Proving the ground-state spin of ions of spin 1 and 3/2 joined by a ligand at 150° as the crystal field varies

The cluster has seven orbitals and nine electrons, with model parameters in eV:
- ion A: orbitals d₁ and d₂ at ε = −3.8; U = 4, J = 0.6
- ligand L: orbitals x and y at ε = −8; U = 4, J = 0.8
- ion B: orbitals d₁, d₂ and d₃ at ε = −6.6; U = 4, J = 0.6
Each atom has Σ εᵢnᵢ + U Σ nᵢ↑nᵢ↓, plus Kanamori's (U − 5J/2)nᵢnⱼ − 2J Sᵢ·Sⱼ + J(c†ᵢ↑c†ᵢ↓cⱼ↓cⱼ↑ + h.c.) for each pair of its orbitals. The hopping −t Σσ (c†ᵢσ cⱼσ + h.c.) has t = 0.97 for A(d₁)–L(x); t = −0.97 for B(d₁)–L(x); t = 0.26 for A(d₁)–L(y) and B(d₁)–L(y).

Let H(λ) be this Hamiltonian with λ eV added to the levels of A(d₁) and B(d₁). E(S) is the finite model's lowest energy with nine electrons and total spin S. Which spin is lowest at each point of 0.5 ≤ λ ≤ 3?

Lower bounds are rounded down, intervals where the spin is proved are rounded inwards, and those that contain a crossing outwards. Percentages come from the printed intervals.

Values on a grid prove nothing in between, but each E is a minimum of functions linear in λ, and so is concave. It therefore lies above the chord through any two lower bounds, between their points, and below the straight line ⟨H(λ)⟩ of any one trial state, whose slope is that state's occupation of the raised orbitals. The lower bounds below come from verified Cholesky factorizations (the numbers of multiplets are 490 for S = 1/2 and 224 for S = 3/2; 0.6 s in all), and the lines from the lowest state at each point, rounded upwards.

λ | E(1/2) ≥ | line above E(1/2) | E(3/2) ≥ | line above E(3/2) | other spins ≥
0.5 | −34.1568 | −35.2259 + 2.1386λ | −34.1402 | −35.2055 + 2.1309λ | −34.1104
1 | −33.0945 | −35.2062 + 2.1119λ | −33.0812 | −35.1872 + 2.1061λ | −33.0578
1.2 | −32.6730 | −35.1966 + 2.1031λ | −32.6609 | −35.1782 + 2.0979λ | −32.6395
1.25 | −32.5679 | −35.1941 + 2.1011λ | −32.5560 | −35.1759 + 2.096λ | −32.5352
1.28 | −32.5049 | −35.1926 + 2.0999λ | −32.4932 | −35.1745 + 2.0949λ | −32.4726
1.297 | −32.4692 | −35.1917 + 2.0992λ | −32.4684 | −34.0991 + 1.2574λ | −32.4371
1.5 | −32.0439 | −35.1812 + 2.0916λ | −32.2157 | −34.0659 + 1.2336λ | −32.0145
1.8 | −31.6881 | −32.2659 + 0.3211λ | −31.8502 | −34.0171 + 1.2039λ | −31.3919
1.98 | −31.6326 | −32.2193 + 0.2964λ | −31.6349 | −33.9883 + 1.1887λ | −31.0195
3 | −31.3853 | −31.9788 + 0.1979λ | −30.4571 | −33.8368 + 1.1266λ | −28.9210

The lines above E(1/2) from λ = 0.5 and 1 meet at λ ≈ 0.7378, at a height of −33.6480. The nearest rival chord, under E(3/2), is at −33.6365 there and clears both ends too, so S = 1/2 on that whole interval. Between λ = 3 and 1.98, the chord under E(3/2) minus the line −31.9788 + 0.1979λ above E(1/2) goes from 0.9280 to −0.047942, which gives S = 1/2 from 3 down to 2.031. Between λ = 1.5 and 1.297, the chord under E(1/2) minus the line −34.0659 + 1.2336λ above E(3/2) goes from 0.1716 to −0.0032792, which gives S = 3/2 from 1.5 down to 1.301. The points were chosen one at a time, each near the middle of a long stretch that was still open. Using every interval's chords and the lines from its two ends, they decide this much:

point added | proved | share of the range left open
0.5 and 3 | S = 1/2 on (0.5, 0.52) and (2.28, 3) | 70%
1 | S = 1/2 on (0.5, 1.01) and (2.17, 3) | 46%
1.5 | S = 1/2 on (0.5, 1.03) and (2.05, 3); S = 3/2 on (1.31, 1.71) | 25%
1.8 | S = 1/2 on (0.5, 1.03) and (2, 3); S = 3/2 on (1.31, 1.97) | 12%
1.2 | S = 1/2 on (0.5, 1.219) and (1.994, 3); S = 3/2 on (1.302, 1.97) | 4.3%
1.25 | S = 1/2 on (0.5, 1.265) and (1.994, 3); S = 3/2 on (1.302, 1.97) | 2.4%
1.28 | S = 1/2 on (0.5, 1.293) and (1.994, 3); S = 3/2 on (1.301, 1.97) | 1.3%
1.98 | S = 1/2 on (0.5, 1.293) and (1.983, 3); S = 3/2 on (1.301, 1.982) | 0.36%
1.297 | S = 1/2 on (0.5, 1.29774) and (1.98289, 3); S = 3/2 on (1.29814, 1.98219) | 0.044%

The doublet and the quartet cross somewhere in 1.29774 ≤ λ ≤ 1.29814. At λ = 1.297 their lines' slopes are 2.0992 and 1.2574, so raising λ favours the quartet. The quartet and the doublet cross somewhere in 1.98219 ≤ λ ≤ 1.98289. At λ = 1.98 their lines' slopes are 1.1887 and 0.2964, so raising λ favours the doublet.